A lower bound worked in full for NaPH₂ with P–H at 2.9 Å, (4e, 4o)

The model geometry is Cs, with these bond lengths in Å: Na–P 2.65; each P–H 1.44. Angles: H1–P–H2 92°, H1–P–Na 90°. From there P–H1 and P–H2 are set to 2.9 Å, the pieces moving rigidly. H is the Coulomb Hamiltonian of 4 electrons in the 4 natural orbitals of a ¹A′ CASSCF/cc-pVDZ solution, with 12 inner orbitals (10 a′, 2 a″) kept full.

Orbitals (Cs labels; main atomic weights):
1 (a″): σ(P–H); H 1s 53%, P 3p 45%
2 (a′): σ(P–H); H 1s 52%, P 3p 45%
3 (a′), 4 (a″): σ*(P–H); P 3p 52%, H 1s 46%

With E_pq = Σ_σ a†_pσ a_qσ, and leaving out the constant energy of the nuclei and inner orbitals, H = Σ h_pq E_pq + ½ Σ (pq|rs)(E_pq E_rs − δ_qr E_ps). The integrals below, rounded to whole millihartrees (mEh), define this finite model, whose lower bounds say nothing about the continuum. Those not related to them by permutation symmetry are zero.
h₁₁ = −1009, h₂₂ = −1005, h₃₃ = −936, h₄₄ = −931, h₁₄ = −13, h₂₃ = −13
(11|11) = 279, (22|22) = 277, (33|33) = 300, (44|44) = 299, (11|22) = 270, (11|33) = 275, (11|44) = 285, (22|33) = 285, (22|44) = 274, (33|44) = 285
(12|12) = 80, (13|13) = 63, (14|14) = 102, (23|23) = 101, (24|24) = 64, (34|34) = 72
(11|14) = −5, (11|23) = −14, (12|13) = −60, (12|24) = −61, (12|34) = 74, (13|24) = 63, (13|34) = −56, (14|22) = −12, (14|23) = 91, (14|33) = −2, (14|44) = 11, (22|23) = −3, (23|33) = 11, (23|44) = −1, (24|34) = −56

Enclose its lowest singlet energy E by a trial state and a certificate short enough to check.

Energy bounds are rounded outwards (lower ones down, upper ones up), and floors on eigenvalues and the certificate's constant are rounded down. Gaps come from the printed energies.

The determinant Φ with occupations |2200⟩ has E₀ = 2h₁₁ + 2h₂₂ + (11|11) + (22|22) + 4(11|22) − 2(12|12) = −2552. These orthogonal functions have its spin:
E₃₂²Φ/2, with coupling to Φ (23|23) = 101, lies −2h₂₂ + 2h₃₃ − (22|22) + (33|33) − 4(11|22) + 4(11|33) + 2(12|12) − 2(13|13) = 215 above it
E₄₁²Φ/2, with coupling to Φ (14|14) = 102, lies −2h₁₁ + 2h₄₄ − (11|11) + (44|44) − 4(11|22) + 4(22|44) + 2(12|12) − 2(24|24) = 224 above it
E₃₁E₄₂Φ, with squared norm 4 and coupling to Φ 4(13|24) − 2(14|23) = 70
E₃₁²E₄₂²Φ/4, with coupling to Φ 0
E₃₁²Φ/2, with coupling to Φ (13|13) = 63
On Φ and these, H − E₀ has the lower triangle [0; 101, 215; 102, 0, 224; 70, −330, −330, 1178; 0, 102, 101, 70, 413; 63, 80, 72, 104, 64, 185]. The coefficients 1, −0.67, −0.65, −0.31, 0.26, 0.16 give E ≤ −2552 − 342.3167/2.349 ≤ −2697.72. Full CI, which is numerically exact, gives E ≤ −2731.101, so the correlation energy E₀ − E is 179.101 mEh.

On 4 electrons, H is a sum over pairs of K = (h + h′)/3 + v, where h and h′ act on the pair's two electrons and v is their repulsion. A singlet has on average 3 singlet and 3 triplet pairs. Each costs at least K's lowest eigenvalue for its spin (the D condition). The normalized pair 11 has 2×(−1009)/3 + 279 = −393.7, and 12 has (−1009 − 1005)/3 + 270 ± 80. Here are K's blocks, as rounded lower triangles, each with a floor on its eigenvalues that was proved by exact elimination.
Singlet 11, 14, 22, 23, 33, 44: [−393.7; −13.2, −259.7; 80.0, −86.3, −393.0; −84.9, 137.0, −10.4, −261.0; 63.0, −79.2, 101.0, 9.4, −324.0; 102.0, 9.4, 64.0, −79.2, 72.0, −321.7] ≥ −521.0
Singlet 12, 13, 24, 34: [−321.3; −78.3, −310.3; −77.3, 165.0, −307.3; 154.0, −62.3, −61.3, −265.3] ≥ −473.9
Triplet 12, 13, 24, 34: [−481.3; 41.7, −436.3; −44.7, −17.0, −435.3; −28.0, −49.7, 50.7, −409.3] ≥ −521.2
Triplet 14, 23: [−463.7; 11.0, −463.0] ≥ −474.4
So E ≥ −3×521.0 − 3×521.2 = −3126.6, a gap of 221% of the correlation energy.

Holes give the Q condition. The full shell has the Fock elements F₁₁ = −1009 + 279 + 2×270 − 80 + 2×275 − 63 + 2×285 − 102 = 685, F₂₂ = −1005 + 277 + 2×270 − 80 + 2×285 − 101 + 2×274 − 64 = 685, F₃₃ = −936 + 300 + 2×275 − 63 + 2×285 − 101 + 2×285 − 72 = 818, F₄₄ = −931 + 299 + 2×285 − 102 + 2×274 − 64 + 2×285 − 72 = 818, F₁₄ = 82 and F₂₃ = 81, and the energy tr(h + F) = −875. Its 4 holes have −F for h and the same repulsion, and form 3 singlet and 3 triplet pairs.
Singlet 11, 14, 22, 23, 33, 44: [−177.7; −45.7, −114.0; 80.0, −86.3, −179.7; −84.9, 137.0, −42.4, −115.0; 63.0, −79.2, 101.0, −22.6, −245.3; 102.0, −23.1, 64.0, −79.2, 72.0, −246.3] ≥ −352.3
Singlet 12, 13, 24, 34: [−106.7; −101.0, −163.0; −100.3, 165.0, −163.0; 154.0, −85.3, −84.0, −188.3] ≥ −328.1
Triplet 12, 13, 24, 34: [−266.7; 19.0, −289.0; −21.7, −17.0, −291.0; −28.0, −26.7, 28.0, −332.3] ≥ −353.6
Triplet 14, 23: [−318.0; 11.0, −317.0] ≥ −328.6
So E ≥ −875 − 3×352.3 − 3×353.6 = −2992.7, a gap of 146%.

Subtracting squares first does better. Let γ_pq = ⟨E_pq⟩ and Γ_pq,rs = Σ_στ ⟨a†_pσ a†_qτ a_sτ a_rσ⟩ = Γ_qp,sr = Γ_rs,pq in a real state, so that ⟨H⟩ = Σ h_pq γ_pq + ½ Σ (pr|qs) Γ_pq,rs. ‖B‖² is ⟨B†B⟩ summed over any spin components, P†_pq = a†_p↑a†_q↓ + a†_q↑a†_p↓ (one term if p = q), and σ_pq = a†_p σ a_q with Pauli's matrices.
s₁ = ‖P†₁₂ − 0.93P†₂₄ − 0.87P†₁₃ + 0.67P†₃₄‖² = 6.1414 − 1.7569γ₁₁ − 1.8649γ₂₂ − 1.2058γ₃₃ − 1.3138γ₄₄ + 3.0258γ₁₄ + 2.9862γ₂₃ + Γ₁₂,₁₂ + Γ₁₂,₂₁ + 0.7569Γ₁₃,₁₃ + 0.7569Γ₁₃,₃₁ + 0.8649Γ₂₄,₂₄ + 0.8649Γ₂₄,₄₂ + 0.4489Γ₃₄,₃₄ + 0.4489Γ₃₄,₄₃ − 1.74Γ₁₂,₁₃ − 1.86Γ₁₂,₂₄ − 1.74Γ₁₂,₃₁ + 1.34Γ₁₂,₃₄ − 1.86Γ₁₂,₄₂ + 1.34Γ₁₂,₄₃ + 1.6182Γ₁₃,₂₄ − 1.1658Γ₁₃,₃₄ + 1.6182Γ₁₃,₄₂ − 1.1658Γ₁₃,₄₃ − 1.2462Γ₂₄,₃₄ − 1.2462Γ₂₄,₄₃
s₂ = ‖E₂₃ + 0.96E₁₄ + 0.66E₄₁ + 0.64E₃₂‖² = 0.4356γ₁₁ + 0.4096γ₂₂ + γ₃₃ + 0.9216γ₄₄ + 1.3572Γ₁₄,₄₁ + 1.4096Γ₂₃,₃₂ + 1.2672Γ₁₁,₄₄ + 2.5488Γ₁₂,₄₃ + 2.7648Γ₁₃,₄₂ + 1.28Γ₂₂,₃₃
s₃ = ‖P†₂₂ + 0.97P†₁₁ + 0.55P†₄₄ + 0.53P†₃₃‖² = 2.5243 − 0.9409γ₁₁ − γ₂₂ − 0.2809γ₃₃ − 0.3025γ₄₄ + 0.47045Γ₁₁,₁₁ + 0.5Γ₂₂,₂₂ + 0.14045Γ₃₃,₃₃ + 0.15125Γ₄₄,₄₄ + 0.97Γ₁₁,₂₂ + 0.5141Γ₁₁,₃₃ + 0.5335Γ₁₁,₄₄ + 0.53Γ₂₂,₃₃ + 0.55Γ₂₂,₄₄ + 0.2915Γ₃₃,₄₄
s₄ = ‖P†₂₃ − 0.98P†₁₁ + 0.89P†₁₄ − 0.35P†₄₄‖² = 4.6671 − 1.7525γ₁₁ − γ₂₂ − γ₃₃ − 0.9146γ₄₄ + 2.3674γ₁₄ + 0.4802Γ₁₁,₁₁ + 0.7921Γ₁₄,₁₄ + 0.7921Γ₁₄,₄₁ + Γ₂₃,₂₃ + Γ₂₃,₃₂ + 0.06125Γ₄₄,₄₄ − 1.7444Γ₁₁,₁₄ − 1.96Γ₁₁,₂₃ + 0.343Γ₁₁,₄₄ + 1.78Γ₁₄,₂₃ + 1.78Γ₁₄,₃₂ − 0.623Γ₁₄,₄₄ − 0.7Γ₂₃,₄₄
s₅ = ‖P†₁₄ − 0.99P†₂₂ + 0.88P†₂₃ − 0.35P†₃₃‖² = 4.6514 − γ₁₁ − 1.7545γ₂₂ − 0.8969γ₃₃ − γ₄₄ + 2.3584γ₂₃ + Γ₁₄,₁₄ + Γ₁₄,₄₁ + 0.49005Γ₂₂,₂₂ + 0.7744Γ₂₃,₂₃ + 0.7744Γ₂₃,₃₂ + 0.06125Γ₃₃,₃₃ − 1.98Γ₁₄,₂₂ + 1.76Γ₁₄,₂₃ + 1.76Γ₁₄,₃₂ − 0.7Γ₁₄,₃₃ − 1.7424Γ₂₂,₂₃ + 0.3465Γ₂₂,₃₃ − 0.616Γ₂₃,₃₃
s₆ = ‖E₂₁ − 0.89E₁₃ + 0.83E₃₄ + 0.77E₄₃‖² = γ₁₁ + 1.385γ₃₃ + 0.6889γ₄₄ + Γ₁₂,₂₁ + 0.7921Γ₁₃,₃₁ + 1.2818Γ₃₄,₄₃ − 1.78Γ₁₁,₂₃ + 1.66Γ₁₃,₂₄ − 1.3706Γ₁₃,₃₄ + 1.54Γ₁₄,₂₃ − 1.4774Γ₁₄,₃₃ + 1.2782Γ₃₃,₄₄
s₇ = ‖P†₂₂ − 0.94P†₁₄ + 0.93P†₁₁ + 0.7P†₃₃‖² = 4.1221 − 1.7485γ₁₁ − γ₂₂ − 0.49γ₃₃ − 0.8836γ₄₄ + 1.7484γ₁₄ + 0.43245Γ₁₁,₁₁ + 0.8836Γ₁₄,₁₄ + 0.8836Γ₁₄,₄₁ + 0.5Γ₂₂,₂₂ + 0.245Γ₃₃,₃₃ − 1.7484Γ₁₁,₁₄ + 0.93Γ₁₁,₂₂ + 0.651Γ₁₁,₃₃ − 1.88Γ₁₄,₂₂ − 1.316Γ₁₄,₃₃ + 0.7Γ₂₂,₃₃
s₈ = ‖σ₁₁ + 0.7σ₂₂‖² = 3γ₁₁ + 1.47γ₂₂ − 3Γ₁₁,₁₁ − 1.4Γ₁₂,₁₂ − 2.8Γ₁₂,₂₁ − 1.47Γ₂₂,₂₂
s₉ = ‖P†₁₂ + P†₂₄ + 0.45P†₃₄ + 0.42P†₁₃‖² = 4.7578 − 1.1764γ₁₁ − 2γ₂₂ − 0.3789γ₃₃ − 1.2025γ₄₄ − 2.378γ₁₄ − 1.74γ₂₃ + Γ₁₂,₁₂ + Γ₁₂,₂₁ + 0.1764Γ₁₃,₁₃ + 0.1764Γ₁₃,₃₁ + Γ₂₄,₂₄ + Γ₂₄,₄₂ + 0.2025Γ₃₄,₃₄ + 0.2025Γ₃₄,₄₃ + 0.84Γ₁₂,₁₃ + 2Γ₁₂,₂₄ + 0.84Γ₁₂,₃₁ + 0.9Γ₁₂,₃₄ + 2Γ₁₂,₄₂ + 0.9Γ₁₂,₄₃ + 0.84Γ₁₃,₂₄ + 0.378Γ₁₃,₃₄ + 0.84Γ₁₃,₄₂ + 0.378Γ₁₃,₄₃ + 0.9Γ₂₄,₃₄ + 0.9Γ₂₄,₄₃

In ⟨H⟩ − 66s₁ − 21s₂ − 42.8s₃ − 23s₄ − 29s₅ − 12s₆ − 14s₇ − 4.1s₈ − 8.2s₉, these coefficients change:
constant: −6.1414×66 − 2.5243×42.8 − 4.6671×23 − 4.6514×29 − 4.1221×14 − 4.7578×8.2 ≥ −852.33
γ₁₁: −1009 + 1.7569×66 − 0.4356×21 + 0.9409×42.8 + 1.7525×23 + 29 − 12 + 1.7485×14 − 3×4.1 + 1.1764×8.2 ≈ −782.79
γ₂₂: −1005 + 1.8649×66 − 0.4096×21 + 42.8 + 23 + 1.7545×29 + 14 − 1.47×4.1 + 2×8.2 ≈ −749.46
γ₃₃: −936 + 1.2058×66 − 21 + 0.2809×42.8 + 23 + 0.8969×29 − 1.385×12 + 0.49×14 + 0.3789×8.2 ≈ −823.04
γ₄₄: −931 + 1.3138×66 − 0.9216×21 + 0.3025×42.8 + 0.9146×23 + 29 − 0.6889×12 + 0.8836×14 + 1.2025×8.2 ≈ −786.7
γ₁₄: −26 − 3.0258×66 − 2.3674×23 − 1.7484×14 + 2.378×8.2 ≈ −285.13
γ₂₃: −26 − 2.9862×66 − 2.3584×29 + 1.74×8.2 ≈ −277.21
Γ₁₁,₁₁: 139.5 − 0.47045×42.8 − 0.4802×23 − 0.43245×14 + 3×4.1 ≈ 114.57
Γ₁₂,₁₂: 270 − 66 + 1.4×4.1 − 8.2 = 201.54
Γ₁₂,₂₁: 80 − 66 − 12 + 2.8×4.1 − 8.2 = 5.28
Γ₁₃,₁₃: 275 − 0.7569×66 − 0.1764×8.2 ≈ 223.6
Γ₁₃,₃₁: 63 − 0.7569×66 − 0.7921×12 − 0.1764×8.2 ≈ 2.09
Γ₁₄,₁₄: 285 − 0.7921×23 − 29 − 0.8836×14 ≈ 225.41
Γ₁₄,₄₁: 102 − 1.3572×21 − 0.7921×23 − 29 − 0.8836×14 ≈ 13.91
Γ₂₂,₂₂: 138.5 − 0.5×42.8 − 0.49005×29 − 0.5×14 + 1.47×4.1 ≈ 101.92
Γ₂₃,₂₃: 285 − 23 − 0.7744×29 ≈ 239.54
Γ₂₃,₃₂: 101 − 1.4096×21 − 23 − 0.7744×29 ≈ 25.94
Γ₂₄,₂₄: 274 − 0.8649×66 − 8.2 ≈ 208.72
Γ₂₄,₄₂: 64 − 0.8649×66 − 8.2 ≈ −1.28
Γ₃₃,₃₃: 150 − 0.14045×42.8 − 0.06125×29 − 0.245×14 ≈ 138.78
Γ₃₄,₃₄: 285 − 0.4489×66 − 0.2025×8.2 ≈ 253.71
Γ₃₄,₄₃: 72 − 0.4489×66 − 1.2818×12 − 0.2025×8.2 ≈ 25.33
Γ₄₄,₄₄: 149.5 − 0.15125×42.8 − 0.06125×23 ≈ 141.62
Γ₁₁,₁₄: −10 + 1.7444×23 + 1.7484×14 ≈ 54.6
Γ₁₁,₂₂: 80 − 0.97×42.8 − 0.93×14 ≈ 25.46
Γ₁₁,₂₃: −120 + 1.96×23 + 1.78×12 = −53.56
Γ₁₁,₃₃: 63 − 0.5141×42.8 − 0.651×14 ≈ 31.88
Γ₁₁,₄₄: 102 − 1.2672×21 − 0.5335×42.8 − 0.343×23 ≈ 44.67
Γ₁₂,₁₃: −28 + 1.74×66 − 0.84×8.2 ≈ 79.95
Γ₁₂,₂₄: −122 + 1.86×66 − 2×8.2 = −15.64
Γ₁₂,₃₁: −120 + 1.74×66 − 0.84×8.2 ≈ −12.05
Γ₁₂,₃₄: 126 − 1.34×66 − 0.9×8.2 = 30.18
Γ₁₂,₄₂: −24 + 1.86×66 − 2×8.2 = 82.36
Γ₁₂,₄₃: 182 − 1.34×66 − 2.5488×21 − 0.9×8.2 ≈ 32.66
Γ₁₃,₂₄: 148 − 1.6182×66 − 1.66×12 − 0.84×8.2 ≈ 14.39
Γ₁₃,₃₄: −112 + 1.1658×66 + 1.3706×12 − 0.378×8.2 ≈ −21.71
Γ₁₃,₄₂: 182 − 1.6182×66 − 2.7648×21 − 0.84×8.2 = 10.25
Γ₁₃,₄₃: −4 + 1.1658×66 − 0.378×8.2 ≈ 69.84
Γ₁₄,₂₂: −122 + 1.98×29 + 1.88×14 = −38.26
Γ₁₄,₂₃: 148 − 1.78×23 − 1.76×29 − 1.54×12 = 37.54
Γ₁₄,₃₂: 126 − 1.78×23 − 1.76×29 = 34.02
Γ₁₄,₃₃: −112 + 0.7×29 + 1.4774×12 + 1.316×14 ≈ −55.55
Γ₁₄,₄₄: 22 + 0.623×23 ≈ 36.33
Γ₂₂,₂₃: −6 + 1.7424×29 ≈ 44.53
Γ₂₂,₃₃: 101 − 1.28×21 − 0.53×42.8 − 0.3465×29 − 0.7×14 ≈ 31.59
Γ₂₂,₄₄: 64 − 0.55×42.8 = 40.46
Γ₂₃,₃₃: 22 + 0.616×29 ≈ 39.86
Γ₂₃,₄₄: −112 + 0.7×23 = −95.9
Γ₂₄,₃₄: −2 + 1.2462×66 − 0.9×8.2 ≈ 72.87
Γ₂₄,₄₃: −112 + 1.2462×66 − 0.9×8.2 ≈ −37.13
Γ₃₃,₄₄: 72 − 0.2915×42.8 − 1.2782×12 ≈ 44.19
Sharing each, unrounded, among its equal moments gives new integrals, and a new K.
Singlet 11, 14, 22, 23, 33, 44: [−292.73; −28.60, −283.84; 25.46, −27.05, −295.81; −37.87, 35.78, −33.85, −258.68; 31.88, −39.28, 31.59, −37.15, −271.13; 44.67, −41.52, 40.46, −67.81, 44.19, −241.23] ≥ −320.11
Singlet 12, 13, 24, 34: [−303.93; −12.25, −309.58; −14.16, 12.32, −304.62; 31.42, −23.46, −28.33, −257.54] ≥ −320.12
Triplet 12, 13, 24, 34: [−314.49; −0.20, −313.77; −1.48, 2.07, −302.05; −1.24, 1.75, 8.80, −308.20] ≥ −314.81
Triplet 14, 23: [−311.66; 1.76, −310.57] ≥ −312.96
So E ≥ −852.33 − 3×320.12 − 3×314.81 = −2757.12, a gap of 15%, and with the short trial state −2757.12 ≤ E ≤ −2697.72.

What each square buys, with the weights optimized afresh each time:
square | E ≥ with those up to it | E ≥ with all but it
s₁ | −2888.8 | −2927.7
s₂ | −2858.1 | −2850.1
s₃ | −2811.7 | −2789.8
s₄ | −2796.9 | −2782.2
s₅ | −2793.7 | −2790.4
s₆ | −2783.8 | −2786.8
s₇ | −2772.6 | −2770.1
s₈ | −2764.8 | −2772.6
s₉ | −2755.3 | −2764.8

A semidefinite program over all squares of aa, a†a† and a†a (DQG) certifies −2734.62 (a gap of 2.0%, in 0.03 s). Adding T1 and T2′, the sums of two squares of cubic operators whose three-electron terms cancel, gives −2731.224 (a gap of 0.069%, in 0.06 s).